O(4) quantum rotors on the breathing pyrochlore lattice

Each site of the infinite breathing pyrochlore lattice (up and down tetrahedra share corners) has a unit vector n with 4 components, whose squared angular momentum L² has levels l(l + 2). A site has 3 up bonds and 3 down bonds.
H = ½ Σ L_i² − 2 Σ_up n_i·n_j − ½ Σ_down n_i·n_j.
Bound the ground-state energy per site, e.

Bounds are rounded outwards (lower ones down, upper ones up). Gaps come from the printed bounds.

Write the coupling as −(15/4)n·γn, where the matrix γ has 4/15 on up bonds and 1/15 on down bonds. Then −1 ≤ γ ≤ 1, and dropping L² gives e ≥ −15/4. Next give each bond the share |γ_ij| of its ends' kinetic energy. Its ground state is rotation invariant, and there it is |γ_ij| times the pendulum L² − (15/2) cos θ, with cos θ = n_i·n_j, which is tridiagonal on the zonal harmonics C_l, since cos θ C_l = ((l + 2)C_(l+1) + l C_(l−1))/(2l + 2). Its off-diagonal entries are negative, so putting any positive numbers in place of the C_l bounds it by the least ratio of a row's value to its C_l. Successive ratios C_l/C_(l−1) = 0.403, 0.245, 0.162, 0.134, 1, 1, … give at least −3.033. The shares add up to ½ per site, so e ≥ −1.517.

Completing a square gives L_i² ≥ div F_i − F_i² for any tangent field F_i. For a matrix B = b(γ), let F_i be the part of (Bn)_i tangent to the sphere, and s = n_i·(Bn)_i. Then L_i² ≥ 3(B_ii − s) + s² − (Bn)_i², and s² − 3s ≥ −9/4. What is left of H is a quadratic form in unit vectors, which its extreme eigenvalue bounds, so
e ≥ (3/2) tr b − 9/8 − ½ max(b² + (15/2)γ),
with the trace taken per site and the maximum over −1 ≤ γ ≤ 1. Closed walks, with steps u = 4/15 and v = 1/15, give tr γ² = 3u² + 3v² = 17/75, tr γ³ = 6u³ + 6v³ = 26/225, tr γ⁴ = 21u⁴ + 36u²v² + 21v⁴ ≈ 0.118, tr γ⁵ = 60u⁵ + 90u³v² + 90u²v³ + 60v⁵ = 916/10125 and tr γ⁶ = 183u⁶ + 459u⁴v² + 228u³v³ + 459u²v⁴ + 183v⁶ ≈ 0.0781, while tr γ = 0.
b = 2.45 − 1.53γ has tr b = 2.45 and b² + (15/2)γ = 6.0025 + 0.003γ + 2.3409γ² ≤ 8.347, so e ≥ −1.624.
b = 2.75 − 1.56γ − 0.75γ² has tr b = 2.58 and b² + (15/2)γ = 7.5625 − 1.08γ − 1.6914γ² + 2.34γ³ + 0.5625γ⁴ ≤ 7.695, so e ≥ −1.103.
b = 2.77 − 1.42γ − 0.6γ² − 0.3γ³ has tr b ≈ 2.59933 and b² + (15/2)γ = 7.6729 − 0.3668γ − 1.3076γ² + 0.042γ³ + 1.212γ⁴ + 0.36γ⁵ + 0.09γ⁶ ≤ 7.703, so e ≥ −1.078.
The spherical model's b = √(7.5 − (15/2)γ) has tr b ≥ 2.6059 by Gauss quadrature, so e ≥ −0.967, which is the spin-wave energy less 9/8.

From above, independent rotors with |ψ|² = exp(κ cos θ) have ⟨cos θ⟩ = m(κ) = I₂(κ)/I₁(κ) and energy (3/8)κm − (15/4)m². At κ = 4, m = 0.6580 and e ≤ −0.636. If |ψ|² is the distribution of the directions of correlated Gaussian vectors, the bound is only −0.584.

The table collects the lower bounds, by the degree of b. Gaps to −0.636 are relative to the best trial state's |e|, 0.636.
method | e ≥ | gap | seconds
single bonds | −1.517 | 139% | –
degree 1 | −1.624 | 155% | 0.006
degree 2 | −1.103 | 73% | 0.009
degree 3 | −1.078 | 69% | 0.01
degree 5 | −0.991 | 56% | 0.02
degree 8 | −0.972 | 53% | 0.09
square root | −0.967 | 52% | 0.1
So −0.967 ≤ e ≤ −0.636. Second-order perturbation theory gives −(3/2 × 4 + 3/2 × 1/4)/12 ≈ −0.531, above a trial state. Spin waves give −15/4 + 3/2 × 2.606 ≈ 0.16, above a trial state.

With N components, the coupling scaled as N(N − 1), and the better lower bound's gap relative to the size of the upper bound:
N | factor | e ≥ (bonds) | e ≥ (square root) | e ≤ | state | gap
2 | 1/6 | −0.270 | −0.219 | −0.131 | product | 67%
3 | 1/2 | −0.775 | −0.533 | −0.342 | product | 56%
5 | 5/3 | −2.50 | −1.53 | −1.02 | Gaussian | 50%
9 | 6 | −8.76 | −4.97 | −3.99 | Gaussian | 25%
16 | 20 | −28.84 | −15.72 | −13.92 | Gaussian | 13%
32 | 248/3 | −118.20 | −62.88 | −59.13 | Gaussian | 6.3%